Squares of differential operators for a quartic dispersion

(a) On the line, with p = −i d/dx, let H = p⁴ + (1/2)px²p − 2p² + 2x⁴ + 3x². Enclose E₀, the infimum of ⟨H⟩.
(b) As in (a), with H = p⁴ + (1/2)px²p − 2p² + 4x⁴ + 3x².
(c) As in (a), with H = p⁴ + (1/2)px²p − 2p² + 6x⁴ + 3x².

Bounds are rounded outwards (lower ones down, upper ones up). Gaps and percentages come from the rounded numbers as printed.

(a) H is real, so take ψ real. Products are reduced by parts: ∫fψψ′ = −½∫f′ψ², ∫fψ′ψ″ = −½∫f′ψ′² and ∫fψψ″ = ∫(½f″ψ² − fψ′²).

The squares
  ‖ψ″ − (1/4)x²ψ + (4/3)ψ‖² = ⟨p⁴ + (1/2)px²p − (8/3)p² + (1/16)x⁴ − (2/3)x² + 23/18⟩
  (31/16)‖x²ψ − (16/93)ψ‖² = ⟨(31/16)x⁴ − (2/3)x² + 16/279⟩
  (2/3)‖ψ′ + (5/2)xψ‖² = ⟨(2/3)p² + (25/6)x² − 5/3⟩
  (1/6)‖xψ‖² = ⟨(1/6)x²⟩
add up to ⟨H − 185/558⟩, so E₀ ≥ 185/558 > 0.331.

Mixing xψ′ into the squares does better:
  ‖ψ″ + (7/5)x²ψ + (9/5)xψ′ + (4/3)ψ‖² = ⟨p⁴ + (11/25)px²p − (67/15)p² + (49/25)x⁴ − (287/75)x² + 98/45⟩
  (1/25)‖x²ψ + (7/6)xψ′‖² = ⟨(49/900)px²p + (1/25)x⁴ − (7/50)x²⟩
  (1/180)‖xψ′‖² = ⟨(1/180)px²p⟩
  (37/15)‖ψ′ + (62/37)xψ‖² = ⟨(37/15)p² + (3844/555)x² − 62/15⟩
  (3/74)‖xψ‖² = ⟨(3/74)x²⟩
These add up to ⟨H − 88/45⟩, so E₀ ≥ 88/45 > 1.955.

The state e^(−3x²/4) has ⟨p⁴⟩ = 27/16, ⟨px²p⟩ = 3/4, ⟨p²⟩ = 3/4, ⟨x⁴⟩ = 1/3 and ⟨x²⟩ = 1/3, so E₀ ≤ 27/16 + 3/8 − 3/2 + 2/3 + 1 = 107/48 < 2.230.

The state (1 − x²/4)e^(−x²/2) has ⟨p⁴⟩ = 131/68, ⟨px²p⟩ = 59/68, ⟨p²⟩ = 29/34, ⟨x⁴⟩ = 19/68 and ⟨x²⟩ = 31/102, so E₀ ≤ 131/68 + 59/136 − 29/17 + 19/34 + 31/34 = 17/8 = 2.125.

So 1.955 ≤ E₀ ≤ 2.125, a gap of 6.0% of the height above the least value of H's Weyl symbol (2.83). Numerically (uncertified) E₀ ≈ 2.0847. On the same scale the lower bounds 0.331 and 1.955 miss it by 62% and 4.6%, and the upper bounds 2.230 and 2.125 by 5.1% and 1.4%.

(b) The squares
  ‖ψ″ − (1/4)x²ψ + (4/3)ψ‖² = ⟨p⁴ + (1/2)px²p − (8/3)p² + (1/16)x⁴ − (2/3)x² + 23/18⟩
  (63/16)‖x²ψ − (40/189)ψ‖² = ⟨(63/16)x⁴ − (5/3)x² + 100/567⟩
  (2/3)‖ψ′ + (11/4)xψ‖² = ⟨(2/3)p² + (121/24)x² − 11/6⟩
  (7/24)‖xψ‖² = ⟨(7/24)x²⟩
add up to ⟨H − 215/567⟩, so E₀ ≥ 215/567 > 0.379.

Mixing xψ′ into the squares does better:
  ‖ψ″ + 2x²ψ + (53/25)xψ′ + (36/25)ψ‖² = ⟨p⁴ + (309/625)px²p − 5p² + 4x⁴ − (174/25)x² + 1888/625⟩
  (7/1250)‖xψ′ − (16/7)ψ‖² = ⟨(7/1250)px²p + 184/4375⟩
  3‖ψ′ + (136/75)xψ‖² = ⟨3p² + (18496/1875)x² − 136/25⟩
  (179/1875)‖xψ‖² = ⟨(179/1875)x²⟩
These add up to ⟨H − 416/175⟩, so E₀ ≥ 416/175 > 2.377.

The state e^(−5x²/6) has ⟨p⁴⟩ = 25/12, ⟨px²p⟩ = 3/4, ⟨p²⟩ = 5/6, ⟨x⁴⟩ = 27/100 and ⟨x²⟩ = 3/10, so E₀ ≤ 25/12 + 3/8 − 5/3 + 27/25 + 9/10 = 1663/600 < 2.772.

The state (1 − x²/4)e^(−5x²/8) has ⟨p⁴⟩ = 13425/5312, ⟨px²p⟩ = 273/332, ⟨p²⟩ = 635/664, ⟨x⁴⟩ = 84/415 and ⟨x²⟩ = 22/83, so E₀ ≤ 13425/5312 + 273/664 − 635/332 + 336/415 + 66/83 = 69869/26560 < 2.631.

So 2.377 ≤ E₀ ≤ 2.631, a gap of 7.7% of the height above the least value of H's Weyl symbol (3.32). Numerically (uncertified) E₀ ≈ 2.5703. On the same scale the lower bounds 0.379 and 2.377 miss it by 66% and 5.8%, and the upper bounds 2.772 and 2.631 by 6.1% and 1.8%.

(c) The squares
  ‖ψ″ − (1/4)x²ψ + (4/3)ψ‖² = ⟨p⁴ + (1/2)px²p − (8/3)p² + (1/16)x⁴ − (2/3)x² + 23/18⟩
  (95/16)‖x²ψ − (64/285)ψ‖² = ⟨(95/16)x⁴ − (8/3)x² + 256/855⟩
  (2/3)‖ψ′ + 3xψ‖² = ⟨(2/3)p² + 6x² − 2⟩
  (1/3)‖xψ‖² = ⟨(1/3)x²⟩
add up to ⟨H − 241/570⟩, so E₀ ≥ 241/570 > 0.422.

Mixing xψ′ into the squares does better:
  ‖ψ″ + (73/30)x²ψ + (23/10)xψ′ + (23/15)ψ‖² = ⟨p⁴ + (127/300)px²p − (161/30)p² + (5329/900)x⁴ − (1679/180)x² + 1661/450⟩
  (71/900)‖x²ψ + (63/71)xψ′ − (28/71)ψ‖² = ⟨(441/7100)px²p + (71/900)x⁴ − (49/180)x² + 637/15975⟩
  (31/2130)‖xψ′ + (2/31)ψ‖² = ⟨(31/2130)px²p − 29/33015⟩
  (101/30)‖ψ′ + (195/101)xψ‖² = ⟨(101/30)p² + (2535/202)x² − 13/2⟩
  (51/1010)‖xψ‖² = ⟨(51/1010)x²⟩
These add up to ⟨H − 1288/465⟩, so E₀ ≥ 1288/465 > 2.769.

The state e^(−x²) has ⟨p⁴⟩ = 3, ⟨px²p⟩ = 3/4, ⟨p²⟩ = 1, ⟨x⁴⟩ = 3/16 and ⟨x²⟩ = 1/4, so E₀ ≤ 3 + 3/8 − 2 + 9/8 + 3/4 = 13/4 = 3.25.

The state (1 − x²/4)e^(−5x²/8) has ⟨p⁴⟩ = 13425/5312, ⟨px²p⟩ = 273/332, ⟨p²⟩ = 635/664, ⟨x⁴⟩ = 84/415 and ⟨x²⟩ = 22/83, so E₀ ≤ 13425/5312 + 273/664 − 635/332 + 504/415 + 66/83 = 80621/26560 < 3.036.

So 2.769 ≤ E₀ ≤ 3.036, a gap of 7.2% of the height above the least value of H's Weyl symbol (3.73). Numerically (uncertified) E₀ ≈ 2.9835. On the same scale the lower bounds 0.422 and 2.769 miss it by 69% and 5.8%, and the upper bounds 3.250 and 3.036 by 7.1% and 1.4%.